Exactly solvable pieces for the spin-3/2 Heisenberg model on the bond-decorated Union Jack lattice, J = (1, 1/3, 1/3)

Spins 3/2 sit on the infinite Union Jack lattice with an extra site on every bond. Its 2D cell has eight sites (A, B, C1, C2, D1 to D4), and C1(−1,0) is C1 shifted by (−1,0) cells. Each cell's twelve bonds form three symmetry classes:
class 1, J₁ = 1: A–C1, A–C1(−1,0), A–C2, A–C2(0,1) (making a connected net)
class 2, J₂ = 1/3: A–D1, A–D2, A–D3, A–D4(−1,−1) (making four-arm stars)
class 3, J₃ = 1/3: B–D1, B–D2(0,1), B–D3(1,0), B–D4 (making four-arm stars)
H = Σ J Sᵢ·Sⱼ counts each bond once, with ħ = 1. Bound the ground-state energy per site, e.

Decimal bounds are rounded outwards (lower ones down, upper ones up). Gaps and percentages come from the printed numbers.

Let cₖ be the mean of ⟨S·S⟩ over class k. The classes have 1/2, 1/2 and 1/2 bonds per site, so e = (1/2)c₁ + (1/6)c₂ + (1/6)c₃. An operator inequality on a small piece, averaged over its symmetry copies, constrains c₁, c₂ and c₃ in any state. Minimizing e under such constraints gives a lower bound. A piece's sites are numbered as listed, and a sum of spins shares its letter with its quantum number.

Single bonds allow −15/4 ≤ c₁, c₂, c₃ ≤ 9/4, so e ≥ −25/8, with the optimum c = (−15/4, −15/4, −15/4).

Stars.
(a) On the four-arm star {A, C1, C2, C1(−1,0), C2(0,1)}, K = S₂+S₃+S₄+S₅ and T = S₁+K give S₁·K = (1/2)T(T+1) − (1/2)K(K+1) − 15/8, with minimum −21/2 at (K, T) = (6, 9/2) (next −9 at (5, 7/2), then −15/2 at (4, 5/2)). Its four bonds of class 1 give 4c₁ ≥ −21/2, which the last optimum's −15 violates.
(b) The four-arm star {B, D1, D4, D2(0,1), D3(1,0)} has the levels of (a). Its four bonds of class 3 give 4c₃ ≥ −21/2, which the last optimum's −15 violates.
(c) On the eight-arm star {A, C1, C2, D1, D2, D3, C1(−1,0), C2(0,1), D4(−1,−1)}, K = S₂+…+S₉ and T = S₁+K give S₁·K = (1/2)T(T+1) − (1/2)K(K+1) − 15/8, with minimum −39/2 at (K, T) = (12, 21/2) (next −18 at (11, 19/2), then −33/2 at (10, 17/2)). Its bonds 1–2, 1–3, 1–7, 1–8 (class 1) and 1–4, 1–5, 1–6, 1–9 (class 2) give 4c₁ + 4c₂ ≥ −39/2, which the last optimum's −30 violates.
By (a), (b) and (c), e = (1/12)(4c₁) + (1/24)(4c₃) + (1/24)(4c₁ + 4c₂) ≥ −7/8 − 7/16 − 13/16 = −17/8, now at c = (−21/8, −9/4, −21/8).

Trial states give upper bounds.
Put C1, C2, D1, D2, D3 and D4 down and A and B up in every cell. Then 4 of 4, 4 of 4 and 4 of 4 bonds are antiparallel, so c = (−9/4, −9/4, −9/4) and e ≤ −15/8 = −1.875.
On each antiparallel bond of class 1 or 3, with i up and j down, now apply exp(−2iθ SˣᵢSʸⱼ), and write s = sin θ, u = cos θ. These gates commute, and a partner of spin S shortens a site's mean spin by u^(2S). Summing 2S over a site's partners gives m = 12 (A, B), 6 (C1, C2) and 3 (D1, D2, D3, D4). With g = uᵐ⁻¹, a gated bond's ⟨S·S⟩ is multiplied by gᵢgⱼ + s(gᵢ + gⱼ), and any other's by u^(2S) for each partner that its ends don't share:
  c₁ = −(9/4)u¹⁶ − (9/4)su⁵ − (9/4)su¹¹
  c₂ = −(9/4)u¹⁵
  c₃ = −(9/4)u¹³ − (9/4)su² − (9/4)su¹¹
At s = 0.1, c ≈ (−2.5085, −2.0866, −2.5434) and e ≤ −2.0259.

Each row keeps the pieces above it, except in the last column. Gaps run from the exact fractions above to the −2.0259 of the gated state, relative to its magnitude.
pieces added | inequalities kept for these pieces (the strongest for each left side) | e ≥ | gap | e ≥ from these and single bonds
single bonds | 6 | −3.1250 | 54% | −3.1250
stars | 9 | −2.1250 | 4.9% | −2.1250
Of the inequalities kept in all rows together, six aren't printed above, as no bound in the table needs them.

So −2.1250 ≤ e ≤ −2.0259. The gated state leaves slack 0.4660 in (a), 0.3264 in (b) and 1.1196 in (c). Multiplied by 1/12, 1/24 and 1/24, that is 39%, 14% and 47% of the gap of 0.0991. With e ≤ −2.0259, the inequalities above force −2.625 ≤ c₁ ≤ −2.327; −2.548 ≤ c₂ ≤ −1.655; −2.625 ≤ c₃ ≤ −2.030. Separable pairs have c₁ ≥ −9/4, so there are entangled bonds in class 1.

Varying J₂ alone also uses:
  4c₂ ≥ −21/2, from equal weights on the four-arm star {A, D1, D2, D3, D4(−1,−1)}
The bound is then a broken line:
J₂ | optimal c | e ≥
0 to 1 | (−21/8, −9/4, −21/8) | −7/4 − (9/8)J₂
1 to 2 | (−9/4, −21/8, −21/8) | −25/16 − (21/16)J₂